Quantum Max Cut on a graph with 12 vertices and 15 edges

On 12 qubits, hᵢⱼ = (1 − SWAPᵢⱼ)/2 projects on a singlet. Bound the top eigenvalue λ of Σ hᵢⱼ over the 15 edges 1–2, 2–3, 2–4, 2–5, 2–6, 2–7, 4–5, 5–6, 5–11, 7–8, 8–9, 8–12, 9–10, 10–11, 11–12.

Bounds are rounded outwards (lower ones down, upper ones up). Percentages come from the printed bounds, and the share of λ that the matching achieves is rounded down.

Any state's score bounds λ from below. A maximum cut, {1,3,4,6,7,9,11,12} | {2,5,8,10}, misses 2–5, 11–12, and scores 13/2 as a product state. Singlets on the matching 2–6, 4–5, 7–8, 9–10, 11–12 leave 1/4 on the other edges, and score 5 + 10/4 = 7.5.

From above, a star of d edges has Σh ≤ (d+1)/2, so the positive parts of 2⟨h⟩ − 1 form a fractional matching. Its dual, yᵢ + yⱼ ≥ 1 with y = 1 on {2,5,8,9,11} (0 elsewhere), gives λ ≤ (15 + 5)/2 = 10.

Squares of Hermitian operators are nonnegative, and expand by h² = h and {hᵢⱼ, hᵢₖ} = (hᵢⱼ + hᵢₖ − hⱼₖ)/2.
  (8 − 3(h₁,₂ + h₂,₃ + h₂,₇) − 2(h₂,₄ + h₂,₆))² = 64 − 24(h₁,₂ + h₂,₃ + h₂,₇) − 17(h₂,₄ + h₂,₆) − 4.5(h₁,₃ + h₁,₇ + h₃,₇) − 3(h₁,₄ + h₁,₆ + h₃,₄ + h₃,₆ + h₄,₇ + h₆,₇) − 2h₄,₆, weight 11
  (4 − 2(h₂,₅ + h₄,₅ + h₅,₆) − h₅,₁₁)² = 16 − 7(h₂,₅ + h₄,₅ + h₅,₆) − 4h₅,₁₁ − 2(h₂,₄ + h₂,₆ + h₄,₆) − (h₂,₁₁ + h₄,₁₁ + h₆,₁₁), weight 38
  (8 − 5h₇,₈ − 3h₈,₉ − 4h₈,₁₂)² = 64 − 37.5h₇,₈ − 25.5h₈,₉ − 32h₈,₁₂ − 7.5h₇,₉ − 10h₇,₁₂ − 6h₉,₁₂, weight 7
  (6 − 3h₈,₉ − 5h₉,₁₀)² = 36 − 19.5h₈,₉ − 27.5h₉,₁₀ − 7.5h₈,₁₀, weight 4
  (4 − 3h₉,₁₀ − 2h₁₀,₁₁)² = 16 − 12h₉,₁₀ − 9h₁₀,₁₁ − 3h₉,₁₁, weight 12
  (7 − 2h₅,₁₁ − 3h₁₀,₁₁ − 5h₁₁,₁₂)² = 49 − 16h₅,₁₁ − 22.5h₁₀,₁₁ − 32.5h₁₁,₁₂ − 3h₅,₁₀ − 5h₅,₁₂ − 7.5h₁₀,₁₂, weight 7
  (3 − 2(h₈,₁₂ + h₁₁,₁₂))² = 9 − 6(h₈,₁₂ + h₁₁,₁₂) − 2h₈,₁₁, weight 6
The weighted sum is ≥ 0, with constant 11×64 + 38×16 + 7×64 + 4×36 + 12×16 + 7×49 + 6×9 = 2493. Dropping non-edges, each coefficient of −h should reach 264:
  1–2, 2–3: 11×24 = 264
  2–4, 2–6: 11×17 + 38×2 = 263, short by 1 each
  2–5: 38×7 = 266
  2–7: 11×24 = 264
  4–5, 5–6: 38×7 = 266
  5–11: 38×4 + 7×16 = 264
  7–8: 7×37.5 = 262.5, short by 1.5
  8–9: 7×25.5 + 4×19.5 = 256.5, short by 7.5
  8–12: 7×32 + 6×6 = 260, short by 4
  9–10: 4×27.5 + 12×12 = 254, short by 10
  10–11: 12×9 + 7×22.5 = 265.5
  11–12: 7×32.5 + 6×6 = 263.5, short by 0.5
Since h ≤ 1, λ ≤ (2493 + 25.5)/264 < 9.5398.

Diagonalization certifies 8.7034 ≤ λ ≤ 8.7035. Measured from the lower end, the stars are 15% off and these squares 9.6%. At level k of a hierarchy, a semidefinite program finds the best sum of squares of degree-k polynomials in Paulis or swaps:
  Pauli level 1 (47 moments): λ ≤ 12.7002, 46% off
  swap level 1 (823 moments, 0.3 s): λ ≤ 8.8859, 2.1% off
  Pauli level 2 (823 moments, 0.6 s): λ ≤ 8.7728, 0.80% off
  swap level 1 plus products of two edges (2092 moments, 4 s): λ ≤ 8.7097, 0.072% off

Uncertified ⟨h⟩ at swap level 1 (in brackets, the top eigenstate), for one edge of each symmetry class: 0.62 (0.65) on 1–2, 0.52 (0.51) on 2–4, 0.16 (0.14) on 2–5, 0.56 (0.45) on 2–7, 0.68 (0.71) on 4–5, 0.59 (0.48) on 5–11, 0.77 (0.87) on 7–8, 0.49 (0.46) on 8–9, 0.57 (0.36) on 8–12, 0.85 (0.90) on 9–10, 0.51 (0.40) on 10–11, 0.75 (0.88) on 11–12. The relaxation puts 4.049 on the 10 pairs within {8…12}, where a total spin ≥ 1/2 allows (5 − 1)(5 + 3)/8 = 4. That constraint alone gives 8.8769, closing 5% of the gap. Summed before rounding, the relaxation puts 3.168 on 8–9, 8–12, 9–10, 10–11, 11–12, whose top eigenvalue is ≈ 3.118. That constraint alone gives 8.8751, closing 6% of the gap.

Total spin 6 scores 0. For each lower total spin S, the top eigenvalue, and its bound from swap level 1 with ⟨hS²⟩ = S(S+1)⟨h⟩ imposed:
  S = 5, irrep [11,1], dimension 12 − 1 = 11: 3.542; bound 3.542
  S = 4, irrep [10,2], dimension 66 − 12 = 54: 5.775; bound 5.883
  S = 3, irrep [9,3], dimension 220 − 66 = 154: 7.640; bound 7.777
  S = 2, irrep [8,4], dimension 495 − 220 = 275: 8.516; bound 8.717
  S = 1, irrep [7,5], dimension 792 − 495 = 297: 8.703; bound 8.842
  S = 0, irrep [6,6], dimension 924 − 792 = 132: 8.261; bound 8.387
Only S = 1 and 2 have bounds reaching λ.

By the printed squares alone, the matching achieves 7.5/9.5398 ≥ 78.6% of λ.